Boundary terms in a cluster bound for the Hubbard model on a chain with triangles and five sites per cell at n = 1

Spin-½ electrons move on an infinite one-dimensional lattice with sites A, B, C, D and E in each cell. Each cell's bonds, with the far end's cell offset in brackets, are of four types:
  α: A–B, E–A(1)
  β: B–C, B–D, C–E, D–E
  γ: B–E
  δ: C–D
Coordination numbers are 2 for A, 4 for B and E, and 3 for C and D.

  H = −Σ_bonds t T_ij + Σ_sites U d_i,

with T_ij = Σ_σ (c†_iσ c_jσ + h.c.), n_i = n_i↑ + n_i↓ and d_i = n_i↑ n_i↓. Here t = 1 and U = 6. There is n = 1 electron per site, and e is the ground-state energy per site.

Take the cluster B0 C0 D0 E0 A1 B1, with sites numbered 1 to 6 in that order. Sites are named by position, so B1 is site B of cell 1. Which equalities between the means of equivalent operators raise its lower bound on e most, starting from equal weights?

Bounds are rounded outwards (lower ones down, upper ones up). Gaps and percentages come from the printed numbers.

Averaging a ground state over the lattice's symmetries keeps its energy and gives equivalent terms equal means. The equivalent sites are B ~ E and C ~ D. So if a cluster operator h has the same total coefficient, for each type of term, as one cell of H − μ Σ n_i, then 5e − 5μ = ⟨h⟩, which is at least the lowest level λ of h over all sectors of particle number and Sᶻ. Each bound has its own best μ, and a cluster's means refer to a mixture of the lowest states of h with the right density. The cluster has the bonds α 45 56, β 12 13 24 34, γ 14, δ 23. Equal weights give
  h = −(T_12 + T_13 + T_14 + T_23 + T_24 + T_34 + T_45 + T_56) + 6(d_2 + d_3 + d_5) + 4(d_1 + d_4 + d_6) − μ[(n_2 + n_3 + n_5) + (2/3)(n_1 + n_4 + n_6)],
and e ≥ −0.5704 at μ ≈ 2.67. The largest sector has 400 states. Some of the means that should agree are (uncertified)
  d_1 0.071, d_4 0.091, d_6 0.059;
  T_45 0.686, T_56 1.140.

Upper bounds come from trial states. Uncorrelated sites, filled at random so as to minimize just the on-site terms, have energy 0. A Hartree–Fock state (local spins up to 0.45, a net spin of 0.08 per site) gives e ≤ −0.3807. Matrix-product states of bond dimension 16, 40 and 100 give e ≤ −0.4736, −0.4779 and −0.4782. A gap is the distance from a lower bound to −0.4782, relative to the energy 0.4782 gained over the uncorrelated sites.

If operators F and G are equivalent in the lattice, a multiple of F − G may be added to h, and the best one forces ⟨F⟩ = ⟨G⟩. Below, operators are averaged over the permutations generated by (2 3). We write S_i for the spin at i, X_ij = Σ_σ (c†_iσ c_jσ + h.c.) n_i,−σ, Y_ij = Σ_σ (c†_iσ c_jσ + h.c.)(n_i,−σ − n_j,−σ)² and S_ij = ½ c†_i σ c_j + h.c. (σ being the Pauli matrices). For the five types of operator whose means disagree most, among simple ones on up to three orbitals, imposing just the most violated relation gives
  Y_56 − Y_45, with mean 0.517: e ≥ −0.5645;
  T_56 − T_45, with mean 0.454: e ≥ −0.5653;
  n_4 T_56 − n_6 T_45, with mean 0.434: e ≥ −0.5658;
  S_4·S_5 − S_5·S_6, with mean 0.337: e ≥ −0.5631;
  n_6 S_4·S_5 − n_4 S_5·S_6, with mean 0.332: e ≥ −0.5631.
Each step below makes such trials and keeps the best, reoptimizing all coefficients. An arrow is a translation, and ~ another symmetry.
step | F | G | their sites | ⟨F⟩, ⟨G⟩ before | both after | lower bound | its rise as a share of the starting gap
1 | S_4·S_5 | S_5·S_6 | E0 A1 ~ A1 B1 | −0.214, −0.551 | −0.391 | −0.5631 | 7.9%
2 | Y_12 | Y_24 | B0 C0 ~ C0 E0 | 0.777, 0.525 | 0.247 | −0.5588 | 4.7%
3 | n_5 d_4 | n_5 d_6 | A1 E0 ~ A1 B1 | 0.063, 0.010 | 0.041 | −0.5476 | 12%
4 | n_6 | n_4 | B1 ~ E0 | 1.043, 0.943 | 1.009 | −0.5351 | 14%
5 | S_4·S_56 | S_6·S_45 | E0 A1 B1 ~ B1 E0 A1 | 0.029, −0.037 | 0.0004 | −0.5277 | 8.0%
6 | n_1 d_4 | n_4 d_1 | B0 E0 ~ E0 B0 | 0.064, 0.032 | 0.051 | −0.5236 | 4.4%
7 | X_12 | X_42 | B0 C0 ~ E0 C0 | 0.219, 0.169 | 0.182 | −0.5208 | 3.0%
8 | X_56 | X_54 | A1 B1 ~ A1 E0 | 0.541, 0.471 | 0.495 | −0.5195 | 1.4%
9 | T_24 | T_12 | C0 E0 ~ B0 C0 | 0.267, 0.238 | 0.253 | −0.5181 | 1.5%

At step 4 the largest mismatch, 0.125 between n_6 T_45 and n_4 T_56, would have gained 0.0012, against 0.0125 for the one kept. Steps 1, 2, 3, 5, 6, 7 and 8 bring in operators that h did not contain. Rounded to three decimals, the final certificate, at μ = 2.815, adds to h
  0.178(S_4·S_5 − S_5·S_6) + 0.667(Y_12 − Y_24) + 3.674(n_5 d_4 − n_5 d_6) + 1.666(n_6 − n_4) + 0.532(S_4·S_56 − S_6·S_45) + 1.405(n_1 d_4 − n_4 d_1) + 0.785(X_12 − X_42) + 0.159(X_56 − X_54) + 0.561(T_24 − T_12).
With 0, 1, 2, … electrons the lowest levels are about 0.00, −5.88, −11.45, −14.48, −16.54, −16.665, −16.665, −16.665, −16.40, −15.29, −12.14, −7.95, 1.85. The proved minimum gives e ≥ [−16.6653 + 2.815 × 5]/5 ≥ −0.5181.

Optimizing the weights of H's terms imposes 6 relations and gives −0.5188. Whole families, with P_ij = c†_i↑ c†_i↓ c_j↓ c_j↑ + h.c. and R_kij = c†_k↑ c†_k↓ (c_i↓ c_j↑ + c_j↓ c_i↑) + h.c., add to that:
family | more relations | lower bound | share of that gap closed
+ n_i n_j | 2 | −0.5154 | 8.4%
+ n_i d_j | 6 | −0.5155 | 8.1%
+ Y_ij | 2 | −0.5156 | 7.9%
+ X_ij | 6 | −0.5158 | 7.4%
+ S_k·S_ij | 4 | −0.5166 | 5.4%
+ n_k n_i n_j | 1 | −0.5167 | 5.2%
+ P_ij | 2 | −0.5170 | 4.4%
+ d_k S_i·S_j | 4 | −0.5175 | 3.2%
+ S_i·S_j | 2 | −0.5175 | 3.2%
+ n_k S_i·S_j | 4 | −0.5176 | 3.0%
+ R_kij | 4 | −0.5179 | 2.2%
+ d_k T_ij | 4 | −0.5180 | 2.0%
+ n_k T_ij | 4 | −0.5183 | 1.2%
+ d_i d_j | 2 | −0.5186 | 0.5%
+ the families on up to two orbitals together | 22 | −0.5133 | 14%
+ the families on up to three orbitals together | 47 | −0.5119 | 17%
The first eight families' largest mismatches at the optimized weights are n_4 n_5 0.955 against n_5 n_6 0.944; n_5 d_4 0.049 against n_5 d_6 0.041; Y_12 0.243 against Y_24 0.205; X_41 0.386 against X_14 0.360; S_1·S_24 0.009 against S_4·S_12 −0.015; n_2 n_3 n_4 0.887 against n_1 n_2 n_3 0.869; P_56 0.079 against P_45 0.067; d_1 S_2·S_3 −0.036 against d_4 S_2·S_3 −0.041.
The last row took 4 s from a warm start, and the nine chosen relations reach 89% of its gain over their starting point.

The gap 0.0337 of the best bound splits among the terms of H by the difference of their uncertified means:
term | coefficient per site | mean in the bound | in the best trial state | part of the gap
d_i on A | 1.2 | 0.0846 | 0.0750 | −0.0115
d_i on B and E | 2.4 | 0.0793 | 0.0738 | −0.0132
d_i on C and D | 2.4 | 0.0480 | 0.0471 | −0.0022
T_ij on α bonds | −0.4 | 0.9214 | 0.8140 | 0.0430
T_ij on β bonds | −0.8 | 0.2541 | 0.2692 | −0.0121
T_ij on γ bonds | −0.2 | 0.8020 | 0.5799 | 0.0444
T_ij on δ bonds | −0.2 | 0.9335 | 1.0078 | −0.0149
These approximate parts add up to 0.0335.

Result: −0.5119 ≤ e ≤ −0.4782, a gap of 7.0%. The lower bound comes from adding the families on up to three orbitals together, by a separate certificate that is not shown. The best mean-field energy found, −0.3807, is too high by 0.0975 to 0.1312.